From DQG towards DQG+T1+T2, one inequality at a time: H₃PCl⁺, (6e, 6o)

The model geometry is C3v, with these bond lengths in Å: P–Cl 1.96; each P–H 1.40. Angle: H1–P–H2 108°. H is the Coulomb Hamiltonian of 6 electrons in the 6 natural orbitals of a ¹A′ CASSCF/def2-SVP solution, with 14 inner orbitals (11 a′, 3 a″) kept full. This finite model is defined by its integrals in double precision, and its lower bounds say nothing about the continuum.

Orbitals (Cs labels; main atomic weights):
1 (a′): σ(P–H); P 3s 43%, H 1s 37%
2 (a′): σ(P–H1); P 3p 46%, H1 1s 33%
3 (a″): σ(P–H2, P–H3); H2/H3 1s 49%, P 3p 46%
4 (a′): σ*(P–H); H 1s 57%, P 3s 32%
5 (a′): σ*(P–H1); P 3p 44%, H1 1s 32%
6 (a″): σ*(P–H2, P–H3); H2/H3 1s 48%, P 3p 44%

The determinant Φ with occupations |222000⟩ lies at −801.4583 hartree. E is H's lowest singlet eigenvalue, in millihartree (mEh) from there, and −E will be called the correlation energy. Starting from the DQG lower bound, how much does each short violated inequality of type T1 or T2 buy?

Energy bounds are rounded outwards (lower ones down, upper ones up). The gaps and percentages that follow come from the printed numbers.

⟨H⟩ is linear in the one- and two-electron density matrices (the moments), so its minimum under conditions that every state obeys is a lower bound, here certified in interval arithmetic. The minimizing moments are called the optimum. With annihilators a, occupations n = a†a and their total N, ⟨B†B⟩ ≥ 0 for any linear combination B of monomials aa (D), a†a† (Q) or a†a (G). For aaa (T1) or a†aa (T2), the three-electron terms cancel in ⟨B†B + BB†⟩ ≥ 0. The moments are spin-invariant, and obey the sum rules ⟨X(N − 6)⟩ = ⟨XS_z⟩ = 0 for X = 1 or a†a.

Full CI (95 ¹A′ functions) gives a state Ψ with the leading weights |222000⟩ 0.971, |112110⟩ 0.0043, |121101⟩ 0.0043, |202020⟩ 0.0033, |220002⟩ 0.0033, |211101⟩ 0.0022 and occupations 1.986, 1.977, 1.977, 0.024, 0.018, 0.018. Ψ proves E ≤ −45.5641 and is numerically exact, so a lower bound's gap to that is its own slack. DQG gives E ≥ −49.81, a gap of 9.3% of the correlation energy, and DQG+T1+T2 gives E ≥ −45.5817 (0.039%, in 0.4 s). Each step below finds a few monomials that expose a violation in the last optimum, imposes the condition on all their combinations (a small block of its matrix), and minimizes again. Progress is given as a share of the way from DQG to DQG+T1+T2. Moments are uncertified, and those of the DQG optimum include the occupations 1.983, 1.976, 1.976, 0.023, 0.020, 0.020.

Step 1. The optimum violates T1 on orbitals 1 [σ(P–H)], 2 [σ(P–H1)], 4 [σ*(P–H)], 5 [σ*(P–H1)] and 6 [σ*(P–H2, P–H3)]. Take B₁ = a₆↑a₄↑a₂↓ and B₂ = a₆↑a₅↑a₁↓ (braces are anticommutators).
rounded mean of | Ψ | DQG
{B₁†, B₁} = n₂↓n₄↑n₆↑ + (1−n₂↓)(1−n₄↑)(1−n₆↑) = 1 − n₂↓ − n₄↑ − n₆↑ + n₂↓n₄↑ + n₂↓n₆↑ + n₄↑n₆↑ | 0.0054 | 0.0050
{B₂†, B₂} = n₁↓n₅↑n₆↑ + (1−n₁↓)(1−n₅↑)(1−n₆↑) | 0.0031 | 0.0006
{B₁†, B₂} = [n₆↑ + (1−n₆↑)]a†₂↓a†₄↑a₅↑a₁↓ = a†₂↓a†₄↑a₅↑a₁↓ | 0.0034 | 0.0034
In the last column the cross term's size exceeds the Cauchy–Schwarz limit √(0.0050×0.0006) = 0.0017. For B = B₁ − 2B₂, ⟨B†B + BB†⟩ = 0.0050 + 4×0.0006 − 4×0.0034 = −0.0062, against 0.0042 in Ψ. Then E ≥ −49.62, up by 0.19, and 4.5% of the way.

Step 2. The optimum violates T1 on orbitals 1 [σ(P–H)], 2 [σ(P–H1)], 3 [σ(P–H2, P–H3)], 4 [σ*(P–H)] and 6 [σ*(P–H2, P–H3)]. Take B₁ = a₄↓a₂↑a₁↑ and B₂ = a₆↓a₃↑a₁↑.
rounded mean of | Ψ | after step 1
{B₁†, B₁} = n₁↑n₂↑n₄↓ + (1−n₁↑)(1−n₂↑)(1−n₄↓) = 1 − n₁↑ − n₂↑ − n₄↓ + n₁↑n₂↑ + n₁↑n₄↓ + n₂↑n₄↓ | 0.0045 | 0.0047
{B₂†, B₂} = n₁↑n₃↑n₆↓ + (1−n₁↑)(1−n₃↑)(1−n₆↓) | 0.0014 | −0.0001
{B₁†, B₂} = [n₁↑ + (1−n₁↑)]a†₂↑a†₄↓a₆↓a₃↑ = a†₂↑a†₄↓a₆↓a₃↑ | −0.0023 | −0.0017
The last column's −0.0001 for B₂ is already impossible, and the cross term makes it worse. For B = B₁ + 2B₂, ⟨B†B + BB†⟩ = 0.0047 − 4×0.0001 − 4×0.0017 = −0.0025, against 0.0009 in Ψ. Then E ≥ −49.60, up by 0.02, and 5.0% of the way.

Step 3. The optimum violates T1 on orbitals 3 [σ(P–H2, P–H3)], 4 [σ*(P–H)] and 6 [σ*(P–H2, P–H3)]. Take B₁ = a₄↓a₄↑a₃↑ and B₂ = a₆↓a₆↑a₃↑.
rounded mean of | Ψ | after step 2
{B₁†, B₁} = n₃↑n₄↑n₄↓ + (1−n₃↑)(1−n₄↑)(1−n₄↓) = 1 − n₃↑ − n₄↑ − n₄↓ + n₃↑n₄↑ + n₃↑n₄↓ + n₄↑n₄↓ | 0.00803 | 0.00550
{B₂†, B₂} = n₃↑n₆↑n₆↓ + (1−n₃↑)(1−n₆↑)(1−n₆↓) | 0.00428 | 0.00268
{B₁†, B₂} = [n₃↑ + (1−n₃↑)]a†₄↑a†₄↓a₆↓a₆↑ = a†₄↑a†₄↓a₆↓a₆↑ | 0.00407 | 0.00447
In the last column the cross term's size exceeds the Cauchy–Schwarz limit √(0.00550×0.00268) = 0.00384. For B = B₁ − B₂, ⟨B†B + BB†⟩ = 0.00550 + 0.00268 − 2×0.00447 = −0.00076, against 0.00417 in Ψ. Then E ≥ −49.58, up by 0.02, and 5.4% of the way.

Step 4. The optimum violates T2 on orbitals 1 [σ(P–H)], 2 [σ(P–H1)] and 3 [σ(P–H2, P–H3)]. Take B₁ = a†₃↓a₂↑a₁↑, B₂ = a†₂↓a₃↑a₁↑ and B₃ = a†₁↓a₃↑a₂↑.
rounded mean of | Ψ | after step 3
{B₁†, B₁} = n₁↑n₂↑(1−n₃↓) + (1−n₁↑)(1−n₂↑)n₃↓ = n₃↓ + n₁↑n₂↑ − n₁↑n₃↓ − n₂↑n₃↓ | 0.0068 | 0.0060
{B₂†, B₂} = n₁↑(1−n₂↓)n₃↑ + (1−n₁↑)n₂↓(1−n₃↑) | 0.0068 | 0.0058
{B₃†, B₃} = (1−n₁↓)n₂↑n₃↑ + n₁↓(1−n₂↑)(1−n₃↑) | 0.0023 | 0.0031
{B₁†, B₂} = −[n₁↑ + (1−n₁↑)]a†₂↑a†₂↓a₃↓a₃↑ = −a†₂↑a†₂↓a₃↓a₃↑ | −0.0027 | −0.0015
{B₁†, B₃} = [n₂↑ + (1−n₂↑)]a†₁↑a†₁↓a₃↓a₃↑ = a†₁↑a†₁↓a₃↓a₃↑ | 0.0032 | 0.0042
{B₂†, B₃} = −[n₃↑ + (1−n₃↑)]a†₁↑a†₁↓a₂↓a₂↑ = −a†₁↑a†₁↓a₂↓a₂↑ | −0.0032 | −0.0041
For B = B₁ − B₂ − 2B₃, the last column gives ⟨B†B + BB†⟩ = 0.0060 + 0.0058 + 4×0.0031 + 2×0.0015 − 4×0.0042 − 4×0.0041 = −0.0060, against 0.0026 in Ψ. Then E ≥ −49.52, up by 0.06, and 6.9% of the way.

Step 5. The optimum violates T1 on orbitals 1 [σ(P–H)], 2 [σ(P–H1)] and 5 [σ*(P–H1)]. Take B₁ = a₅↑a₂↑a₁↓ and B₂ = a₅↓a₂↑a₁↑.
rounded mean of | Ψ | after step 4
{B₁†, B₁} = n₁↓n₂↑n₅↑ + (1−n₁↓)(1−n₂↑)(1−n₅↑) = 1 − n₁↓ − n₂↑ − n₅↑ + n₁↓n₂↑ + n₁↓n₅↑ + n₂↑n₅↑ | 0.0033 | 0.0011
{B₂†, B₂} = n₁↑n₂↑n₅↓ + (1−n₁↑)(1−n₂↑)(1−n₅↓) | 0.0014 | 0.0001
{B₁†, B₂} = [n₂↑ + (1−n₂↑)]a†₁↓a†₅↑a₅↓a₁↑ = a†₁↓a†₅↑a₅↓a₁↑ | 0.0004 | 0.0011
In the last column the cross term's size exceeds the Cauchy–Schwarz limit √(0.0011×0.0001) = 0.0003. For B = B₁ − B₂, ⟨B†B + BB†⟩ = 0.0011 + 0.0001 − 2×0.0011 = −0.0010, against 0.0039 in Ψ. Then E ≥ −49.51, up by 0.01, and 7.1% of the way.

Step 6. The optimum violates T1 on orbitals 1 [σ(P–H)], 2 [σ(P–H1)], 3 [σ(P–H2, P–H3)], 4 [σ*(P–H)], 5 [σ*(P–H1)] and 6 [σ*(P–H2, P–H3)]. Take B₁ = a₆↓a₂↑a₁↑, B₂ = a₅↓a₃↑a₁↑ and B₃ = a₄↓a₃↑a₁↑.
rounded mean of | Ψ | after step 5
{B₁†, B₁} = n₁↑n₂↑n₆↓ + (1−n₁↑)(1−n₂↑)(1−n₆↓) = 1 − n₁↑ − n₂↑ − n₆↓ + n₁↑n₂↑ + n₁↑n₆↓ + n₂↑n₆↓ | 0.0054 | 0.0049
{B₂†, B₂} = n₁↑n₃↑n₅↓ + (1−n₁↑)(1−n₃↑)(1−n₅↓) | 0.0054 | 0.0044
{B₃†, B₃} = n₁↑n₃↑n₄↓ + (1−n₁↑)(1−n₃↑)(1−n₄↓) | 0.0045 | 0.0038
{B₁†, B₂} = [n₁↑ + (1−n₁↑)]a†₂↑a†₆↓a₅↓a₃↑ = a†₂↑a†₆↓a₅↓a₃↑ | −0.0026 | −0.0044
{B₁†, B₃} = [n₁↑ + (1−n₁↑)]a†₂↑a†₆↓a₄↓a₃↑ = a†₂↑a†₆↓a₄↓a₃↑ | −0.0023 | −0.0017
{B₂†, B₃} = [n₁↑n₃↑ − (1−n₁↑)(1−n₃↑)]a†₅↓a₄↓ = −(1 − n₁↑ − n₃↑)a†₅↓a₄↓ | −0.0023 | −0.0018
For B = B₁ + B₂ + B₃, the last column gives ⟨B†B + BB†⟩ = 0.0049 + 0.0044 + 0.0038 − 2×0.0044 − 2×0.0017 − 2×0.0018 = −0.0027, against 0.0009 in Ψ. Then E ≥ −49.41, up by 0.10, and 9.5% of the way.

Step 7. The optimum violates T1 on orbitals 1 [σ(P–H)], 2 [σ(P–H1)], 4 [σ*(P–H)] and 5 [σ*(P–H1)]. Take B₁ = a₄↑a₂↑a₁↑ and B₂ = a₅↑a₂↑a₁↑.
rounded mean of | Ψ | after step 6
{B₁†, B₁} = n₁↑n₂↑n₄↑ + (1−n₁↑)(1−n₂↑)(1−n₄↑) = 1 − n₁↑ − n₂↑ − n₄↑ + n₁↑n₂↑ + n₁↑n₄↑ + n₂↑n₄↑ | 0.00399 | 0.00257
{B₂†, B₂} = n₁↑n₂↑n₅↑ + (1−n₁↑)(1−n₂↑)(1−n₅↑) | 0.00135 | 0.00069
{B₁†, B₂} = [n₁↑n₂↑ − (1−n₁↑)(1−n₂↑)]a†₄↑a₅↑ = −(1 − n₁↑ − n₂↑)a†₄↑a₅↑ | 0.00222 | 0.00198
In the last column the cross term's size exceeds the Cauchy–Schwarz limit √(0.00257×0.00069) = 0.00133. For B = B₁ − B₂, ⟨B†B + BB†⟩ = 0.00257 + 0.00069 − 2×0.00198 = −0.00070, against 0.00090 in Ψ. Then E ≥ −49.35, up by 0.06, and 11% of the way.

Step 8. The optimum violates T2 on orbitals 4 [σ*(P–H)], 5 [σ*(P–H1)] and 6 [σ*(P–H2, P–H3)]. Take B₁ = a†₅↓a₆↑a₄↑ and B₂ = a†₄↓a₆↑a₅↑.
rounded mean of | Ψ | after step 7
{B₁†, B₁} = n₄↑(1−n₅↓)n₆↑ + (1−n₄↑)n₅↓(1−n₆↑) = n₅↓ − n₄↑n₅↓ + n₄↑n₆↑ − n₅↓n₆↑ | 0.0044 | 0.0043
{B₂†, B₂} = (1−n₄↓)n₅↑n₆↑ + n₄↓(1−n₅↑)(1−n₆↑) | 0.0054 | 0.0025
{B₁†, B₂} = −[n₆↑ + (1−n₆↑)]a†₄↑a†₄↓a₅↓a₅↑ = −a†₄↑a†₄↓a₅↓a₅↑ | −0.0041 | −0.0039
In the last column the cross term's size exceeds the Cauchy–Schwarz limit √(0.0043×0.0025) = 0.0033. For B = B₁ + B₂, ⟨B†B + BB†⟩ = 0.0043 + 0.0025 − 2×0.0039 = −0.0010, against 0.0016 in Ψ. Then E ≥ −49.33, up by 0.02, and 11% of the way.

Some later steps, taken in the same way:
step | type | the block's lowest eigenvalue | E ≥ | of the way | gap over −E
10 | T1 | −0.00039 | −49.29 | 12% | 8.2%
15 | T1 | −0.00065 | −48.96 | 20% | 7.5%
20 | T1 | −0.00021 | −48.81 | 24% | 7.1%
30 | T2 | −0.00015 | −48.57 | 29% | 6.6%
40 | T1 | −0.00019 | −48.44 | 32% | 6.3%

At step 10, withdrawing the block of step 1, 2, 3, 4, 5, 6, 7 or 8 would cost 0.05, 0.04, under 0.01, 0.05, 0.01, 0.15, 0.08 or 0.03 mEh. After step 40, the whole matrices still have an eigenvalue of −0.0023 in T1 and −0.0035 in T2.